How much charge puts NH⁷⁺'s 1sσ level at −28.125?

An electron in ℝ³ has H = −½Δ − λ(7/r_A + 1/r_B) in atomic units, with A and B fixed 0.4 apart. 1sσ is the lowest level with axial angular momentum 0. We enclose the coupling λ at which its energy is −28.125.

Bounds are rounded outwards (lower ones down, upper ones up), and the denominator ⟨P·WP⟩ is rounded down. Gaps come from the printed bounds.

Put ξ = (r_A+r_B)/0.4, η = (r_B−r_A)/0.4 and ψ = e^(−1.5ξ)P(ξ,η). Times 2r_Ar_B, the equation becomes LP = λWP, with W = 3.2ξ + 2.4η ≥ 0.8 and
LP = −(ξ²−1)(P_ξξ − 3P_ξ) − 2ξ(P_ξ − 1.5P) − (1−η²)(P_ηη − 2.25P) + 2ηP_η.
L is symmetric for the weight e^(−3ξ), under which ξ and η are independent, with ⟨ξ⟩ = 4/3, ⟨ξ²⟩ = 17/9, ⟨η²⟩ = 1/3, ⟨η⁴⟩ = 1/5, ⟨η⁶⟩ = 1/7, ⟨η⁸⟩ = 1/9 and ⟨η¹⁰⟩ = 1/11.

λ is the lowest eigenvalue of this problem, and Temple's bound needs a floor ρ under the second. The values of 1/λ are the eigenvalues of the attraction relative to −½Δ + 28.125. For one charge Z they are (2/15)Z times 1 (once), 1/2, 1/3, …, from hydrogen's levels at m = 0. By Weyl's inequality, the sum's second is at most A's second plus B's first. So 1/λ₂ ≤ (14/15)(1/2) + (2/15)(1), and ρ = 5/3 will do. Adding the two top ones already gives λ ≥ 15/16.

L acts as
L(1) = 2.25 + 3ξ − 2.25η²,
L(η) = 4.25η + 3ξη − 2.25η³,
L(η²) = −2 + 8.25η² + 3ξη² − 2.25η⁴,
L(η³) = −6η + 14.25η³ + 3ξη³ − 2.25η⁵,
so P = 3 + 4η + 3η² + η³ has LP = 0.75 + 9ξ + 11η + 12ξη + 18η² + 9ξη² + 5.25η³ + 3ξη³ − 6.75η⁴ − 2.25η⁵ and WP = 9.6ξ + 7.2η + 12.8ξη + 9.6η² + 9.6ξη² + 7.2η³ + 3.2ξη³ + 2.4η⁴.
Then ⟨P·LP⟩/⟨P·WP⟩ ≈ 140.643/137.528, the mean, is between 1.0226 and 1.0227, so λ ≤ 1.0227. The residual f = LP − 1.02WP is
0.75 − 0.792ξ + 3.656η − 1.056ξη + 8.208η² − 0.792ξη² − 2.094η³ − 0.264ξη³ − 9.198η⁴ − 2.25η⁵.
Averaged over η, f² is about 4.388 − 4.629ξ + 1.664ξ², and its exact coefficients give ⟨f²⟩ ≤ 1.36. The variance is at most ⟨f²/W⟩/⟨P·WP⟩, and W ≥ 0.8 puts that under 1.36/(0.8×137.528) ≤ 0.0124. Temple's bound, mean − variance/(ρ − mean), is λ ≥ 1.0226 − 0.0124/(5/3 − 1.0227) ≥ 1.003.

Goerisch's device recovers what W ≥ 0.8 wastes: for any polynomial w, ⟨f²/W⟩ ≤ 2⟨fw⟩ − ⟨Ww²⟩ + ⟨(f−Ww)²⟩/0.8. From 1.70 at w = 0, the best w of degrees (0,1) in ξ and η gives 1.64 (λ ≥ 1.0040), (1,2) gives 1.23 (λ ≥ 1.0087), (1,4) gives 0.285 (λ ≥ 1.0193), (2,6) gives 0.262 (λ ≥ 1.0196) and (4,8) gives 0.259 (λ ≥ 1.0196).

At w = 0, dropping any term but the 3 from 3 + 4η + 3η² + η³ leaves only λ ≤ 1.21 without 4η, [0.19, 1.09] without 3η² and [0.90, 1.03] without η³.

Lehmann's method maximizes Temple's bound over all P of given degrees in ξ and η, still with ρ = 5/3. The small w has the same degrees as P, and the large w, which the gap refers to, one more in ξ and two more in η. Each row raises whichever degree turns out to help more.
degrees | λ ≥ (small w) | λ ≥ (large w) | λ ≤ | gap/λ | time
(0,0) | none | 0.628 | 1.290 | 65% | 1 ms
(0,1) | 0.715 | 0.964 | 1.070 | 10% | 2 ms
(0,2) | 0.980 | 1.010 | 1.027 | 1.7% | 3 ms
(0,3) | 1.0145 | 1.0198 | 1.0221 | 0.23% | 4 ms
(0,4) | 1.01895 | 1.02124 | 1.02180 | 0.055% | 6 ms
(1,4) | 1.02127 | 1.02151 | 1.02163 | 0.012% | 20 ms
(1,5) | 1.021480 | 1.021584 | 1.021614 | 0.0029% | 20 ms
(2,5) | 1.0215922 | 1.0216048 | 1.0216099 | 0.00050% | 50 ms
(2,6) | 1.0215986 | 1.0216071 | 1.0216097 | 0.00025% | 70 ms

By scaling, charges 7 and 1 at the distance 0.4λ have the energy (−28.125)/λ². By the virial theorem, distance times energy falls as they part, so NH⁷⁺ at 0.4 has 1sσ above (−28.125)/1.021607 ≥ −27.54.